Is there a gap in a qubit chain with the move 011 ↔ 110?

Each site of an infinite chain has the states |0⟩, |1⟩, and H = Σhᵢ, where hᵢ acts on 3 consecutive sites as P₁ + P₂, with orthogonal projectors on
P₁: 2|011⟩ − |110⟩
P₂: the span of |000⟩, |001⟩, |100⟩
Bound Δ, the infimum of the positive spectrum over all finite defects and domain walls between zero-energy states.

All bounds are rounded outwards (lower ones down, upper ones up). The percentage width comes from the printed bounds, as does the percentage after “at least”, which is rounded down.

The moves conserve the count N(1). Up to period 3, the repeating patterns on which no term acts are 1 and 01.

Upper bounds. H maps a finite defect in such patterns only to other shapes and positions of it, and any positive level among these is at least Δ (z is the Bloch phase per step, tried at ±1). A search of hundreds of defects for low levels gave this example:
- …111 0 111… only hops, in steps of 2. On it 5H = 5 − 2z − 2z⁻¹. At z = 1 this is 1/5.

On 4 sites, h₁+h₂ splits the strings on which it acts into connected classes:
0000 (and 3 more with this spectrum): 2
0010 (and 1 more with this spectrum): 1
0011 0110 1100: [[9,−2,0], [−2,5,−2], [0,−2,6]]/5, eigenvalues 3/5, 7/5, 2
0111 1101 (and 1 more with this spectrum): [[4,−2], [−2,1]]/5, eigenvalues 0, 1

On 5 sites, h₁+h₂+h₃ has these classes:
00000 (and 3 more with this spectrum): 3
00010 (and 4 more with this spectrum): 2
00011 00110 01100 11000: [[14,−2,0,0], [−2,10,−2,0], [0,−2,10,−2], [0,0,−2,11]]/5, characteristic polynomial (x − 2)(x − 3)(25x² − 100x + 92), eigenvalues (10 − 2√2)/5, 2, (10 + 2√2)/5, 3
00101 (and 1 more with this spectrum): 1
00111 01101 11001: [[9,−2,0], [−2,5,−2], [0,−2,11]]/5, characteristic polynomial 25x³ − 125x² + 191x − 83, eigenvalues 0.740, 1.91, 2.35
01011 01110 11010 (and 1 more with this spectrum): [[4,−2,0], [−2,5,−2], [0,−2,1]]/5, eigenvalues 0, 3/5, 7/5
10011 10110 11100: [[14,−2,0], [−2,5,−2], [0,−2,6]]/5, characteristic polynomial 25x³ − 125x² + 176x − 68, eigenvalues 0.640, 1.47, 2.89
10111 11101: [[4,−2], [−2,1]]/5, eigenvalues 0, 1

A short certificate, checked exactly, is M = 0.69{h₁,h₂} + 0.31{h₂,h₃} + {h₁,h₃} + ΣᵢΣ_P aᵢ(P) Pᵢ ≥ 0, where h = ΣP:
projector | a₁, a₂, a₃ | 1 − Σa
P₁ | 0.42, 0.01, 0.39 | 0.18
P₂ | 0.05, 0.2, 0.57 | 0.18
The anticommutators have total weight 1 at each distance up to 2, as in H², and farther terms commute and have products ≥ 0. So the translates of M add up to at most H² − 0.18H, and Δ ≥ 0.18. On each class of connected states on which a term acts, M is
00000 (and 3 more with this spectrum): 241/50
00010 (and 1 more with this spectrum): 163/100
00011 00110 01100 11000: [[10095,−2948,124,0], [−2948,4348,−1624,276], [124,−1624,7132,−3248], [0,276,−3248,5375]]/2500, eigenvalues 0.876, 1.41, 3.85, 4.64
00100: 131/50
00101: 1/20
00111 01101 11001: [[2905,−1252,276], [−1252,1397,−2248], [276,−2248,5375]]/2500, eigenvalues 0.00303, 1.25, 2.62
01000 (and 1 more with this spectrum): 139/100
01011 01110 11010 (and 1 more with this spectrum): [[156,−238,80], [−238,367,−124], [80,−124,42]]/500, eigenvalues 0, 0.00283, 1.13
10011 10110 11100: [[10095,−1948,124], [−1948,463,−382], [124,−382,1740]]/2500, eigenvalues 0.00495, 0.723, 4.19
10100: 57/100
10111 11101: [[4,−2], [−2,1]]/500, eigenvalues 0, 1/100

Lower bounds. Let εₘ be the least nonzero level of m consecutive terms with open ends. Terms more than 2 apart commute, so their products are ≥ 0, and ‖h‖ ≤ 1. Squaring the block and adding its translates, as Knabe did, then gives Δ ≥ (mεₘ − 2²)/(m − 2), which no length below makes positive. More flexibly, a semidefinite program makes Σᵢⱼhᵢhⱼ/(m − |i − j|) − γΣhᵢ/m + Y⊗1 − 1⊗Y ≥ 0 on the block, where Y acts on the excited states of m − 1 terms, within each class of strings that they connect. Over all translates Y cancels and only distant products are missing, so H² ≥ γH and Δ ≥ γ.
m | largest matrix | εₘ ≥ | in the class of | unknowns in Y | γ | seconds
3 | 4 | 3/5 | 01011 | 14 | 0.199999 | 0.09
4 | 6 | 0.4655 | 001111 | – | not run | 0.03
5 | 10 | 0.4343 | 0101011 | – | not run | 0.05
6 | 15 | 0.3751 | 00111111 | – | not run | 0.08
7 | 21 | 0.3527 | 010101011 | – | not run | 0.1
8 | 35 | 0.3218 | 0011111111 | – | not run | 0.2
9 | 56 | 0.3071 | 01010101011 | – | not run | 0.4

What mattered at m = 3. Each version of that inequality is limited by a worst block state (uncertified), whose products at distance 0, 1, … add up to about the best γ, in units of its energy. With Y = 0 it has 50, ≈0, 50% of its energy on successive terms (averaged over degenerate states), whereas Y forces equal shares.
version | % of its energy in the leading parts of h | products by distance | γ
Y = 0 | P₁: 100 | 1.000, ≈0, −1.200 | none
full | P₁: 100 | 1.000, ≈0, −0.800 | 0.199999

So 0.199999 ≤ Δ ≤ 1/5, a width of under 0.001% of the upper bound. The level ε₉ exceeds Δ by at least 53%.